Two qubits with XX coupling, and one mode with transverse coupling

With Pauli matrices X, Y, Z and an untruncated oscillator a, in units of a's quantum,
H = Z₁ + Z₂ + X₁X₂ + a†a + 0.6X₁(a + a†).
Bound the ground energy E from below, by sums of squares and by constraints on the ground state's moments.

Bounds are rounded outwards (lower ones down, upper ones up). Gaps and percentages come from the printed numbers, unless stated otherwise.

H is real and commutes with Z₁Z₂(−1)^(a†a). A Ritz state with up to 8 quanta gives E ≤ −2.38959647, which is S ≈ 0.154 below the uncoupled level at −2.236. Dropping the square A†A with A = 0.6X₁ + a leaves −0.36 + Z₁ + Z₂ + X₁X₂, so E ≥ −2.5961, a gap of 1.3 S.

Any other squares A†A may be dropped too, if what remains acts on the qubits alone. Letting A combine a, a† and qubit operators of the same symmetry gives −2.4019, closing 94% of that gap. Further terms in A, the best pair first, with the runners-up in brackets:
Z₁Z₂a and Z₁Z₂a†: −2.39058, 99.5% closed (in their place, the pair with Y₁Y₂a would reach about −2.39175 and that with Z₁a −2.39264).

Pruned and rounded, such a certificate is H = R + Σ Qᵢⱼvᵢ†vⱼ, with Q positive semidefinite and given by its lower triangle:
v = (X₁, iY₂, iY₁Z₂, iZ₁Y₂, a, a†, Z₁Z₂a, Z₁Z₂a†),
Q = [0.478; 0.138, 0.052; 0.473, 0.149, 0.539; 0.174, 0.064, 0.188, 0.082; 0.303, 0.037, 0.188, 0.047, 0.481; 0.099, 0.037, 0.109, 0.047, 0.022, 0.029; −0.001, −0.029, 0.116, −0.037, −0.021, −0.021, 0.472; 0.078, 0.029, 0.082, 0.037, 0.021, 0.021, −0.022, 0.018].
Expanding reproduces H's terms with oscillators, here up to adjoints:
X₁a: 0.303 + 0.099 + 0.116 + 0.082 = 0.6
a†a: 0.481 + 0.029 + 0.472 + 0.018 = 1
X₂a: −0.037 + 0.037 = 0
iY₂a: −0.037 + 0.037 = 0
iY₁Z₂a: 0.001 + 0.078 − 0.188 + 0.109 = 0
Z₁X₂a: −0.029 + 0.029 = 0
iZ₁Y₂a: −0.047 + 0.047 = 0
a²: 0.022 − 0.022 = 0
Z₁Z₂a²: 0.021 − 0.021 = 0
Z₁Z₂a†a: −2·0.021 + 2·0.021 = 0
What remains is R = −1.198 + 0.872Z₁ + Z₂ + 0.624X₁X₂ − 0.348Y₁Y₂ + 0.904Z₁Z₂, whose lowest eigenvalue gives E ≥ −2.407. This short version closes 92% of the first gap.

Allowing every A that is linear in the oscillator is the same as minimizing ⟨H⟩ over moments of degree 2 with all ⟨A†A⟩ ≥ 0, and gives −2.39020. An eigenstate also has ⟨[H, O]⟩ = 0, which that optimum violates. Of the most violated cases, these four gain most, with shares from unrounded bounds:
[H, X₁X₂a²] = −1.2X₂a − 2X₁X₂a² + 2i(X₁Y₂a² + Y₁X₂a²) has the mean −0.062. Imposed alone, it closes 52% of what is left.
[H, iX₁Y₂a†a] = 0.6i(Y₂a − Y₂a†) − 2Z₂a†a + 2(X₁X₂a†a − Y₁Y₂a†a) has the mean 0.022. Imposed alone, it closes 48% of what is left.
[H, iX₁Y₂a²] = −1.2iY₂a − 2Z₂a² + 2(X₁X₂a² − Y₁Y₂a²) − 2iX₁Y₂a² has the mean 0.056. Imposed alone, it closes 42% of what is left.
[H, Z₂a²] = −1.2X₁Z₂a − 2Z₂a² − 2iX₁Y₂a² has the mean 0.030. Imposed alone, it closes 26% of what is left.
A ground state has ⟨O†[H, O]⟩ ≥ 0 as well, since O cannot lower its energy. One case limits the fourth moment:
O = a²: ⟨1.2X₁a†²a + 2a†²a²⟩ ≤ 0.

In the table O runs over the products whose commutator fits the degree, and ⟨Oᵢ†[H, Oⱼ]⟩ is a positive matrix.
constraints | moments | lower bound | gap/S | time
degree 2: squares | 27 | −2.39020 | 0.0039 | 10 ms
and [H, O] | 27 | −2.389612 | 1.0e-4 | 10 ms
and O†[H, O] | 27 | −2.38959648* | 6.5e-8 | 40 ms
degree 4: squares alone | 65 | −2.39020 | 0.0039 | 30 ms
and O†[H, O] for O = a² | 65 | −2.3895993 | 1.8e-5 | 30 ms
and [H, O] | 65 | −2.38959658 | 7.1e-7 | 30 ms
and O†[H, O] | 65 | −2.38959648* | 6.5e-8 | 80 ms
*Proved, but the solver was too inaccurate to tell whether these constraints give more.
Squares of degree 4 alone gain nothing, as their quartic terms cannot cancel. The solver's residuals are bounded with the ground state's ‖aᵏψ‖ ≤ 0.6ᵏ, which follows from taking those powers for O. Maximizing ⟨H⟩ under the last row's constraints gives E ≤ −2.3895964 with no trial state.

With ⟨H⟩ held below the Ritz bound, the sixth row encloses these moments of the equal mixture of ground states:
moment | first row's optimum (uncertified) | proved
⟨Z₁⟩ | −0.789 | [−0.7907, −0.7906]
⟨Z₂⟩ | −0.867 | [−0.8666, −0.8665]
⟨X₁X₂⟩ | −0.486 | [−0.4859, −0.4858]
⟨X₁a⟩ | −0.285 | [−0.2810, −0.2809]
⟨a²⟩ | 0.171 | [0.1685, 0.1686]
⟨a†a⟩ | 0.094 | [0.0905, 0.0906]